Bounds on the charge dispersion of a superconducting island with Josephson energy −25 cos φ + cos 3φ

A superconducting island has H = 4(n − g)² + V in units of its charging energy e²/2C, with V = −25 cos φ + cos 3φ. The phase φ has period 2π, and n = −i d/dφ counts Cooper pairs, with no cut-off. The offset charge is g. V has a local minimum of −24.0 at φ = 0; a local maximum of 24.0 at φ = π. Bound the charge dispersion, Δ, which is the ground energy at g = ½ minus that at g = 0.

Bounds, including derived ones, are rounded outwards (lower ones down, upper ones up). Percentages and the relative width of Δ's interval come from the printed numbers.

Gauging g away makes ψ periodic at g = 0 and antiperiodic at g = ½. Let E₀ be the lowest periodic level, and E₊ and E₋ the lowest even and odd antiperiodic ones, so that Δ = min(E₊, E₋) − E₀. In z = cos φ, V = 4z³ − 28z. Each of these states has the sign of a known function G, so μₜ = ∫zᵗ Gψ dφ are moments of a positive measure (Handy and Bessis). Write (H − E)Gh = GR, with primes for d/dz. Then ∫GRψ = 0 for h = zᵗ is their recursion, and their Hankel minors are nonnegative.
For E₀, with G = 1 and μ₀ = 1:
  R = (4z² − 4)h″ + 4zh′ + (4z³ − 28z − E)h
  4μₜ₊₃ − 28μₜ₊₁ + [4t² − E]μₜ − 4t(t − 1)μₜ₋₂ = 0
  μ₃ = 0.25E + 7μ₁
  μ₄ = −μ₁ + 0.25Eμ₁ + 7μ₂
  μ₅ = 2 + 1.75E + 49μ₁ − 4μ₂ + 0.25Eμ₂
  μ₂μ₄ − μ₃² = (−E² − 56Eμ₁ − 784μ₁² − 16μ₁μ₂ + 4Eμ₁μ₂ + 112μ₂²)/16 ≥ 0
For E₊, with G = cos(φ/2) and μ₀ = 1:
  R = (4z² − 4)h″ + (8z − 4)h′ + (4z³ − 28z + 1 − E)h
  4μₜ₊₃ − 28μₜ₊₁ + [(2t + 1)² − E]μₜ − 4tμₜ₋₁ − 4t(t − 1)μₜ₋₂ = 0
  μ₃ = −0.25 + 0.25E + 7μ₁
  μ₄ = 1 − 2.25μ₁ + 0.25Eμ₁ + 7μ₂
  μ₅ = 0.25 + 1.75E + 51μ₁ − 6.25μ₂ + 0.25Eμ₂
  μ₂μ₄ − μ₃² = (−1 + 2E − E² + 56μ₁ − 56Eμ₁ + 16μ₂ − 784μ₁² − 36μ₁μ₂ + 4Eμ₁μ₂ + 112μ₂²)/16 ≥ 0
For E₋, with G = sin(φ/2) and μ₀ = 1:
  R = (4z² − 4)h″ + (8z + 4)h′ + (4z³ − 28z + 1 − E)h
  4μₜ₊₃ − 28μₜ₊₁ + [(2t + 1)² − E]μₜ + 4tμₜ₋₁ − 4t(t − 1)μₜ₋₂ = 0
  μ₃ = −0.25 + 0.25E + 7μ₁
  μ₄ = −1 − 2.25μ₁ + 0.25Eμ₁ + 7μ₂
  μ₅ = 0.25 + 1.75E + 47μ₁ − 6.25μ₂ + 0.25Eμ₂
  μ₂μ₄ − μ₃² = (−1 + 2E − E² + 56μ₁ − 56Eμ₁ − 16μ₂ − 784μ₁² − 36μ₁μ₂ + 4Eμ₁μ₂ + 112μ₂²)/16 ≥ 0

An h with R > 0 contradicts this, and so excludes E. For G = 1 and E = −17.86,
  h = −z³ − 2z² − 2.14z − 0.83
  h′ = −3z² − 4z − 2.14
  h″ = −6z − 4
  R = −4z⁶ − 8z⁵ + 19.44z⁴ − 1.18z³ − 7.8z² + 0.4596z + 1.1762
R is positive for −1 < z < 1, with minimum 0.093 at z ≈ 0.631. Here h changes sign at z ≈ −0.662. Kept only where h < 0, so that hR < 0, the test function is a trial state of energy below E, so E₀ < −17.86.
For G = cos(φ/2) and E = −18.04,
  h = z³ + 5z² + 5.4z + 3.3
  h′ = 3z² + 10z + 5.4
  h″ = 6z + 10
  R = 4z⁶ + 20z⁵ − 6.4z⁴ − 59.76z³ + 52z² − 10.384z + 1.232
R is positive for −1 < z < 1, with minimum 0.17 at z ≈ 0.909. As h > 0 too, the local energy E + R/h exceeds E, and E₊ > −18.04 (Barta).
The table has the best bounds found as more moments are used, each with an exactly checked h. Diagonalization guides the search for E.

moments up to | E₀ | E₊ | E₋ | Δ | seconds
z⁴ | [−22.2, 0.1] | [−21.3, −12.4] | [−17.4, 14.6] | ≤ 9.8 | 0.09
z⁶ | [−18.01, −17.88] | [−18.01, −17.87] | [−5.91, −5.26] | ≤ 0.14 | 0.1
z⁸ | [−17.956, −17.927] | [−17.9469, −17.936] | [−5.608, −5.522] | ≤ 0.02 | 0.1
z¹⁰ | [−17.94282, −17.94254] | [−17.94266, −17.94246] | [−5.57240, −5.57204] | ≤ 0.00036 | 0.1
z¹² | [−17.9426834, −17.9426745] | [−17.9425516, −17.9425501] | [−5.572195, −5.572167] | [0.0001229, 0.0001333] | 0.2
z¹⁶ | [−17.942678901, −17.942678900] | [−17.942550747, −17.942550745] | [−5.572180277, −5.572180275] | [0.000128153, 0.000128156] | 0.2

The last interval for Δ has a width of 2.3×10⁻⁵ times its midpoint. At g = ½ the ground state is even about φ = 0 in this gauge, and the first excitation energy lies in [12.370370468, 12.370370472].

The same method gives Δ as the capacitance is scaled, with V and the unit of energy kept. The factors 2 and 3 were not tried, as diagonalization gives too small a Δ there. The semiclassical estimate is 2ω exp(−S)/√(eπ), where ω is a well's harmonic quantum and S the action under the barrier at ω/2 above the minimum.

factor | Δ | ω | S | estimate | against the nearer bound
0.5 | [0.00868076, 0.00868164] | 16.00 | 7.420 | 0.00656 | 24% below
1 | [0.000128153, 0.000128156] | 11.31 | 11.266 | 9.91×10⁻⁵ | 23% below